Error bounds on the dipole moment μ_z of the benzenium ion

The benzenium ion, C₆H₇⁺, has the SMILES C1=C[CH+]C=CC1, whose order numbers its heavy atoms. Its heavy atoms are held planar, with these (x, y, z) in Å and their images under x → −x and y → −y: C1 (0, −1.26, −0.54), C2 (0, −1.24, 0.84), C3 (0, 0, 1.51), C6 (0, 0, −1.31), H on C6 (0.85, 0, −2.02). The other hydrogens lie on the outer bisectors, with C–H = 1.09 Å. π means odd in x. Ĥ is the Coulomb Hamiltonian of 6 π electrons (36 more are frozen) in 7 orbitals: π₁² π₂² π₃² of Hartree–Fock (RHF) in cc-pVDZ, and the 4 virtual π combinations closest to the STO-3G space. Its rounded integrals define a finite-basis problem, not the continuum one. Energies are in mEh, with totals counted from E(RHF) = −231.029 Eh. The Fock levels are π₁ −796 (47% on C6), π₂ −636 (29% on C3), π₃ −552 (27% each on C2 and C4), π₄ −116 (37% on C3), π₅ 47 (27% each on C1 and C5), π₆ 184 (31% on C3) and π₇ 432. Percentages are uncertified weights of orbitals on atoms and, below, of vectors in excitations i → a of the RHF determinant (only the largest are listed).

ψ is the lowest of 260 ¹A₁ states (in C₂v), and A is the dipole moment μ_z, Σqz over all charges q, about the centre of nuclear charge (in D). Operators are projected on these states. Enclose ⟨A⟩ in ψ from the means E, a and standard deviations σ, Δ of Ĥ, A in trial states φ: Ritz vectors in the Hartree–Fock determinant's Krylov spaces. A sharp floor under the second level may be used. Bounds are rounded outwards. Widths are taken from the printed bounds; other table entries, intermediate steps and diagnostics use unrounded values.

As an exception, ratios quoted in the text come from the printed numbers. Bounds on sin θ and the margin after ± are rounded up, and the worst-case cos θ down.

The one-electron matrix of A has the rounded eigenvalues −6.8, −3.55 (×2), 2.99, 3, 6.45, 10.43, and the frozen electrons add −8.68. Filling the unrounded ones from either end with 3 pairs gives A₋ = −36.5 ≤ A ≤ A₊ = 31.1. Shell by shell, RHF gives −8.682 (frozen electrons) + 2×6.540 (π₁) − 2×2.099 (π₂) − 2×0.503 (π₃) ≈ −0.81. The determinant's Δ² = 2×3.75² (π₂ → π₄) + 2×3.27² (π₃ → π₅) + 2×1.29² (π₁ → π₇) + 2×0.683² (π₁ → π₄) + 2×0.616² (π₂ → π₇) + 2×0.553² (π₂ → π₆) + … ≈ 7.47², and its σ² = 229² is 14% π₁² → π₇², 12% π₃² → π₅² and 11% π₂ π₃ → π₅ π₆. The second ¹A₁ level (57% π₂ → π₄), rounded down, is β = 204. A verified Cholesky factorization of Ĥ − β plus a rank-one term proves that only ψ lies below it (this step needs the whole matrix, and is not timed below).

Write ψ = φ cos θ + χ sin θ, with χ ⊥ φ. Any admixture of levels above β adds to the spread of φ's energy, so (Temple, Eckart) tan θ ≤ σ/(β − E), which for Krylov 2 is 98.92/(204 + 48.5): at worst, sin θ = 0.3648 and cos θ = 0.9310. If B ⪰ 0 has mean b in φ, Cauchy–Schwarz gives ⟨B⟩ ≥ ⟨ψ|B|φ⟩²/b ≥ (b cos θ − Δ sin θ)²/b for a positive bracket (Weinhold). Here a = −0.75 and Δ = 6.715. For B = A + 36.5 the bracket is 35.75×0.9310 − 6.715×0.3648 = 30.83, so ⟨A⟩ ≥ −36.5 + 30.83²/35.75 ≈ −10.0. For B = 31.1 − A the bracket is 31.85×0.9310 − 6.715×0.3648 = 27.20, so ⟨A⟩ ≤ 31.1 − 27.20²/31.85 ≈ 7.9. Without Δ, the bound a ± (A₊ − A₋) sin θ = −0.75 ± 24.7 is 2.8 times as wide.

The same steps for each trial state, with the milliseconds taken to find it, give:
φ | dimension | ms | E | σ | a | Δ | sin θ ≤ | lower | upper
RHF | 1 | <0.1 | 0.0 | 229 | −0.81 | 7.47 | 0.747 | −27.3 | 23.5
Krylov 2 | 2 | 0.2 | −48.5 | 98.9 | −0.75 | 6.72 | 0.365 | −10.0 | 7.9
Krylov 4 | 4 | 0.4 | −56.4 | 21.0 | −0.58 | 6.44 | 0.0804 | −1.9 | 0.7
Krylov 6 | 6 | 0.6 | −56.9 | 7.82 | −0.46 | 6.44 | 0.0300 | −0.88 | −0.04
Krylov 8 | 8 | 0.8 | −56.9 | 2.44 | −0.42 | 6.46 | 0.00935 | −0.55 | −0.29
Krylov 12 | 12 | 1 | −56.9 | 0.326 | −0.423 | 6.45 | 0.00125 | −0.440 | −0.407
Krylov 16 | 16 | 1 | −56.9 | 0.0339 | −0.4268 | 6.45 | 0.000130 | −0.4285 | −0.4250

The RHF value, −0.80521, is first excluded by Krylov 8, and Krylov 16 proves that correlation in this space raises ⟨A⟩ by 0.3767 to 0.3803 D. ⟨A⟩ is negative, as Krylov 6 is the first to prove. The width at Krylov 16 is 0.93% of 0.378, the distance from RHF's −0.805 to the uncertified true −0.427.

Diagonalization (uncertified) gives E₀ = −56.95 and ⟨A⟩ = −0.42707, and locates the slack. For some of the trial states, the table compares the bound on sin θ that an exact E₀ would allow with the true value, and then shows what the error χ is made of and how much it changes ⟨A⟩:
φ | E − E₀ | Eckart's √((E − E₀)/(β − E₀)) | true sin θ | χ | unsigned cosine of χ and (A − a)φ | linear term, sin 2θ ⟨χ, Aφ⟩ | ⟨A⟩ − a
Krylov 2 | 8.5 | 0.19 | 0.10 | 69% doubles | 0.24 | 0.33 | 0.32
Krylov 4 | 0.52 | 0.045 | 0.034 | 58% singles | 0.36 | 0.16 | 0.16
Krylov 6 | 0.071 | 0.017 | 0.012 | 50% singles | 0.21 | 0.034 | 0.034
Krylov 8 | 0.0070 | 0.0052 | 0.0041 | 49% doubles | 0.16 | −0.0084 | −0.0084
Krylov 12 | 0.00011 | 0.00064 | 0.00047 | 60% singles | 0.62 | −0.0037 | −0.0037

At Krylov 4, the bound on sin θ is 2.4 times the truth: it allows for an error only 261 above E₀, while the root-mean-square excitation is 627.

With Krylov 16's sin θ ≤ 0.000130, other observables are bounded too:
observable | range | RHF | a | Δ | lower | upper
occupation of π₄, the number of electrons in that orbital | [0, 2] | 0 | 0.04998 | 0.283 | 0.04991 | 0.05006
spatial extent, Σr² over the 6 active electrons, about the centre of nuclear charge (in a₀²) | [56.7, 87.1] | 71.425 | 71.3338 | 8.49 | 71.3316 | 71.3361